Choosing moments to bound the energy of a seven-site cluster with nine bonds in the Hubbard model

The seven sites have one orbital each, and the nine bonds are 1–2–3–4–5–6, 1–6, 1–7, 2–6 and 3–5. The Hamiltonian is H = −t Σ hᵢⱼ + U Σ nᵢ↑nᵢ↓, where hᵢⱼ = Σσ (c†ᵢσ cⱼσ + h.c.) hops along a bond. Here t = 1 and U = 4, so energies are in units of t.

E₀ is the lowest energy of this finite lattice model with nine electrons. Which of 12 families of constraints raise a lower bound on it most?

Bounds are rounded outwards (lower ones down, upper ones up), and in the table of candidates, shares between 1.5% and 2% are rounded down. Unless stated otherwise, gaps and percentages come from the printed numbers.

The one-electron levels are −2.776, −1.589, −0.276, 0, 1, 1.641 and 2, so nine free electrons leave an open shell, with one in the orbital at 1, at a total of −8.28. With the interaction, the best determinant found gives E₀ ≤ 2.52858, and a Lanczos vector of spin 1/2 over 735 determinants gives E₀ ≤ 1.84731. Their difference, 0.68127, serves as the correlation energy.

A ground state chosen with total Sᶻ = ½ makes the matrix ⟨A†B⟩ positive semidefinite for A, B in any list of operators, and has ⟨A†(Σnᵢ − 9)⟩ = ⟨A†(Sᶻ − ½)⟩ = 0, so the least ⟨H⟩ under these conditions is a lower bound. The first list has 1, cᵢσ, nᵢ, nᵢ↑nᵢ↓, cᵢ↑cᵢ↓, the spins Sᵢ and their adjoints. Averaging over the symmetry (2↔6, 3↔5) leaves 178 unknown moments, and the bound is −0.28238. No state has the optimal moments found. They make site 1 empty, single and double with probabilities p₀ = 0.000, p₁ = 0.972 and p₂ = 0.028, for which Cauchy–Schwarz limits √(⟨h₁₂⟩² + ⟨h₁₆⟩² + ⟨h₁₇⟩²) to √(8p₁)(√p₀ + √p₂) = 0.47, yet they have √(0.874² + 0.874² + 1.282²) = 1.78.

At site 1 the equations of motion are
  [c₁↑, H] = −c₂↑ − c₆↑ − c₇↑ + 4n₁↓c₁↑,
  [n₁↓c₁↑, H] = 4n₁↓c₁↑ − (n₁↓c₂↑ − S⁻₁c₂↓ + c†₂↓c₁↑c₁↓) − (n₁↓c₆↑ − S⁻₁c₆↓ + c†₆↓c₁↑c₁↓) − (n₁↓c₇↑ − S⁻₁c₇↓ + c†₇↓c₁↑c₁↓).
They suggest some of these 12 candidates, each taken together with adjoints, spin-rotated images and i ↔ j:
- Hubbard operators: nᵢ↓cᵢ↑ on the 7 sites
- bond hops: c†ᵢσ cⱼσ′ on the 9 bonds
- bond pairs: cᵢσ cⱼσ′ on the 9 bonds
- spin-dressed electrons: Sᶻᵢcⱼ↑ + S⁻ᵢcⱼ↓ on the 9 bonds
- charge-dressed electrons: nᵢcⱼ↑ on the 9 bonds
- pair-dressed holes: c†ⱼ↓cᵢ↑cᵢ↓ on the 9 bonds
- exchange operators: Sᵢ·Sⱼ on the 9 bonds
- distant pair dressings: c†ₖ↓cᵢ↑cᵢ↓ on the 8 pairs i, k two bonds apart
- distant pairs: cᵢσ cₖσ′ on the 8 pairs i, k two bonds apart
- two-site density matrices: ρ ⪰ 0 on the 9 bonds
- three-site density matrices: ρ ⪰ 0 on the 12 connected triples
- stationarity conditions: ⟨[H, A†B]⟩ = 0, true of any eigenstate, for A and B of the form cᵢ↑ or nᵢ↓cᵢ↑

Each round tries every candidate left. The table gives the share of the remaining gap that it closes, and the best is kept. A row ends when its family is kept. We stop after six rounds. Figures for sets whose bounds aren't printed use unrounded values.

candidate | round 1 | round 2 | round 3 | round 4 | round 5 | round 6
Hubbard operators | 73% | 43% | 19%
bond hops | 76% | 44%
bond pairs | 18% | 25% | 11% | 12% | 1.7% | 0.3%
spin-dressed electrons | 0% | 31% | 9% | 49%
charge-dressed electrons | 12% | 15% | 0% | 13% | 23% | 31%
pair-dressed holes | 47% | 26% | 3% | 19% | 33%
exchange operators | 0% | <0.1% | 7% | 6% | 1.8% | 1%
distant pair dressings | 8% | 0.3% | 0% | 6% | 15% | 13%
distant pairs | <0.1% | 0% | 1.8% | 2% | 1% | 1%
two-site density matrices | 47% | 0% | 0% | 0% | 0% | 0%
three-site density matrices | 83%
stationarity conditions | 0% | 9% | 5% | 10% | 8% | 5%

round | added | moments | largest block | seconds for the kept set | E₀ ≥ | gap/correlation energy
1 | three-site density matrices | 1251 | 14 | 2.6 | 1.47462 | 55%
2 | bond hops | 1465 | 34 | 3.3 | 1.63829 | 31%
3 | Hubbard operators | 1483 | 34 | 2.7 | 1.67783 | 25%
4 | spin-dressed electrons | 1645 | 34 | 2.6 | 1.76012 | 13%
5 | pair-dressed holes | 1965 | 34 | 5.5 | 1.78925 | 8.5%
6 | charge-dressed electrons | 2439 | 40 | 6.3 | 1.80718 | 5.9%

The spin-dressed electrons work together with the three-site density matrices: they raise the bound by under 0.001 in round 1, but by 0.115 in round 2. Once the three-site density matrices are in, the gain from bond hops falls from 1.608 to 0.16367. Leaving one family out of the final set multiplies its gap by 1.51 (three-site density matrices), 1.03 (bond hops), 1.99 (Hubbard operators), 2.7 (spin-dressed electrons), 1.66 (pair-dressed holes) and 1.45 (charge-dressed electrons).

Here are some uncertified moments of the optima found, beside the symmetry-averaged trial state's.

moment | round 1 | round 2 | round 6 | trial state
⟨n₁⟩ | 1.244 | 1.224 | 1.202 | 1.190
⟨n₂⟩ | 1.259 | 1.273 | 1.294 | 1.302
⟨n₃⟩ | 1.263 | 1.290 | 1.310 | 1.317
⟨n₄⟩ | 1.328 | 1.297 | 1.291 | 1.291
⟨n₇⟩ | 1.384 | 1.353 | 1.300 | 1.282
⟨n₁↑n₁↓⟩ | 0.304 | 0.290 | 0.279 | 0.273
⟨n₂↑n₂↓⟩ | 0.310 | 0.316 | 0.337 | 0.347
⟨n₃↑n₃↓⟩ | 0.313 | 0.334 | 0.350 | 0.359
⟨n₄↑n₄↓⟩ | 0.336 | 0.304 | 0.297 | 0.298
⟨n₇↑n₇↓⟩ | 0.401 | 0.373 | 0.323 | 0.308
⟨h₁₂⟩ | 0.744 | 0.731 | 0.731 | 0.732
⟨h₁₇⟩ | 1.144 | 1.175 | 1.217 | 1.250
⟨h₂₃⟩ | 1.210 | 1.114 | 1.059 | 1.058
⟨h₂₆⟩ | 0.620 | 0.597 | 0.558 | 0.555
⟨h₃₄⟩ | 0.635 | 0.658 | 0.652 | 0.645
⟨S₁·S₂⟩ | −0.056 | −0.050 | −0.054 | −0.058
⟨S₁·S₇⟩ | −0.225 | −0.256 | −0.294 | −0.317
⟨S₂·S₃⟩ | −0.273 | −0.251 | −0.227 | −0.223
⟨S₂·S₆⟩ | −0.026 | 0.001 | −0.003 | 0.003

The mean occupations per one-electron orbital, each rounded on its own, are:

level | round 1 | round 2 | round 6 | trial state
−2.776 | 1.993 | 1.965 | 1.962 | 1.961
−1.589 | 1.943 | 1.936 | 1.940 | 1.934
−0.276 | 1.924 | 1.903 | 1.838 | 1.851
0.000 | 1.826 | 1.821 | 1.835 | 1.851
1.000 | 1.074 | 1.048 | 1.023 | 1.008
1.641 | 0.222 | 0.210 | 0.227 | 0.223
2.000 | 0.019 | 0.117 | 0.175 | 0.172

With the multipliers checked in interval arithmetic, the families kept give 1.80718 ≤ E₀ ≤ 1.84731. For other values of U, here is the bracket with the first list and Hubbard operators, and the share of it that one more family closes.

U | −8 | −2 | 1 | 2 | 8 | 16
E₀ ≤ | −35.970 | −14.364 | −5.523 | −2.934 | 10.565 | 27.021
E₀ ≥ | −37.250 | −14.730 | −5.600 | −3.174 | 9.608 | 25.839
bond hops | 17% | 37% | 26% | 31% | 30% | 26%
bond pairs | 0% | 0% | 0% | 0% | 0% | <0.1%
spin-dressed electrons | 17% | 42% | 67% | 70% | 74% | 74%
charge-dressed electrons | 40% | 59% | 52% | 48% | 45% | 48%
pair-dressed holes | 27% | 38% | 35% | 31% | 10% | 4%
exchange operators | 0% | 0% | 0% | 0% | 0% | 0%
distant pair dressings | 8% | 9% | 9% | 7% | 2% | 1%
distant pairs | 0% | 0% | 0% | 0% | 0% | 0%
two-site density matrices | 25% | 31% | 18% | 23% | 31% | 33%
three-site density matrices | 66% | 63% | 52% | 57% | 70% | 74%
stationarity conditions | 2% | 3% | 6% | 8% | 4% | 2%